The magnetization curve of the spin-(½, 3/2, 1) Heisenberg strip of corner-sharing triangles with pendant spins

Each cell n ∈ ℤ has spins aₙ, bₙ and cₙ of lengths ½, 3/2 and 1 (ħ = 1), and

H = H₀ − h Sᶻ_total, with H₀ = Σₙ [aₙ·bₙ + bₙ·aₙ₊₁ + 2 aₙ·aₙ₊₁ + 1.5 bₙ·cₙ].

Bound M, the ground state's Sᶻ per cell, for h ≥ 0.

Bounds on energies, M and h are rounded outwards (lower ones down, upper ones up). Widths come from the printed bounds.

Let e(h) be the ground-state energy per cell. At h = 2.4, the translates of

K = a₁·b₁ + b₁·a₂ + 2 a₁·a₂ + 1.5 b₁·c₁ − 1.2 aᶻ₁ − 1.2 aᶻ₂ − 2.4 bᶻ₁ − 2.4 cᶻ₁

add up to H. The lowest sectors of K begin at −4.819 for total Sᶻ = −½ (11 states), −6.45 for ½ (11), −6.6 for 3/2 (8) and −5.25 for 5/2 (4). So e(2.4) ≥ −6.6.

Below, L ≤ e comes in the same way from clusters of up to seven spins, with the best added operator that cancels between translates. These are separate certificates, which are not printed, and L(2.4) = −6.297 improves on the bound from K. A matrix-product state with ⟨H₀⟩ ≤ ε and magnetization m (both rounded safely) gives e ≤ U = ε − hm, rounded up. Reversing all spins shows that M ≥ 0 for h > 0. A ground state at h is a trial state at h′, so (h′ − h)M ≤ U(h) − L(h′), and the best h′ on each side gives the last column. A cluster certificate proves M = 3 for h > 7.001.

h | ε | m | U | L | proved M
0 | −5.1187 | 0 | −5.1187 | −5.156 | within ±0.27
0.6 | −4.9912 | 0.3333 | −5.1911 | −5.28 | 0.05 to 0.55
1.2 | −4.8469 | 0.5 | −5.4469 | −5.548 | 0.27 to 0.67
1.8 | −4.8469 | 0.5 | −5.7469 | −5.847 | 0.38 to 0.92
2.4 | −3.1824 | 1.2515 | −6.186 | −6.297 | 0.56 to 1.61
3 | −2.5808 | 1.5 | −7.0808 | −7.183 | 1.30 to 1.72
3.6 | −2.1802 | 1.6173 | −8.0024 | −8.108 | 1.42 to 2.30
4.2 | 1.2343 | 2.5 | −9.2657 | −9.38 | 1.92 to 2.68
4.8 | 1.569 | 2.5745 | −10.7886 | −10.91 | 2.34 to 2.72
5.4 | 1.8811 | 2.6357 | −12.3516 | −12.484 | 2.47 to 2.78
6 | 2.2789 | 2.7053 | −13.9529 | −14.084 | 2.54 to 2.84
6.6 | 2.9028 | 2.804 | −15.6036 | −15.684 | 2.60 to 2.92
7.2 | 4.25 | 3 | −17.35 | −17.35 | 3

The trial states stay at m ≈ 1/2 (1/6 of saturation) from h = 1.2 to 1.8, but with U − L up to 0.1011 there, M is held only loosely. The trial state at h = 1.2 has, averaged over n, ⟨aᶻₙ⟩ = 0.018, ⟨bᶻₙ⟩ = 0.663, ⟨cᶻₙ⟩ = −0.181, ⟨aₙ·bₙ⟩ = −0.294, ⟨bₙ·aₙ₊₁⟩ = −0.294, ⟨aₙ·aₙ₊₁⟩ = −0.313 and ⟨bₙ·cₙ⟩ = −2.422.

At h = 1.8, the rows 0.6 and 2.4 give (−5.28 + 5.7469)/1.2 ≤ M ≤ (−5.7469 + 6.297)/0.6. That interval depends on the cluster (a run of sites in the order a₁, b₁, c₁, a₂, …) as follows.

best of up to three clusters of each length, by the sum of both L | L(0.6) | L(2.4) | M(1.8) | width, as a part of saturation | time
a₁…a₂ | −5.55001 | −6.6 | 0.16 to 1.43 | 42% | 0.1 s
c₁…a₃ | −5.55001 | −6.60001 | 0.16 to 1.43 | 42% | 0.3 s
a₁…c₂ | −5.55001 | −6.60001 | 0.16 to 1.43 | 42% | 2 s
first table (up to 7 spins) | −5.28 | −6.297 | 0.38 to 0.92 | 18% | 7 s

The rounded table can't prove an exactly flat plateau, but it limits how wide one can be. A state of magnetization M has ⟨H₀⟩ ≥ L + hM for every row of the first table. To be a ground state it must lie at or below every trial energy, which is possible only between the fields listed here for chosen values of M.

M | ⟨H₀⟩ ≥ | lowest h | highest h
0 | −5.156 | 0 | (−4.9912 + 5.156)/0.3333 ≤ 0.50
1/2 | −4.947 | (−4.947 + 5.1187)/0.5 ≥ 0.34 | (−3.1824 + 4.947)/(1.2515 − 0.5) ≤ 2.35
1 | −3.897 | (−3.897 + 4.8469)/(1 − 0.5) ≥ 1.89 | (−2.5808 + 3.897)/(1.5 − 1) ≤ 2.64
2 | −0.908 | (−0.908 + 2.5808)/(2 − 1.5) ≥ 3.34 | (1.2343 + 0.908)/(2.5 − 2) ≤ 4.29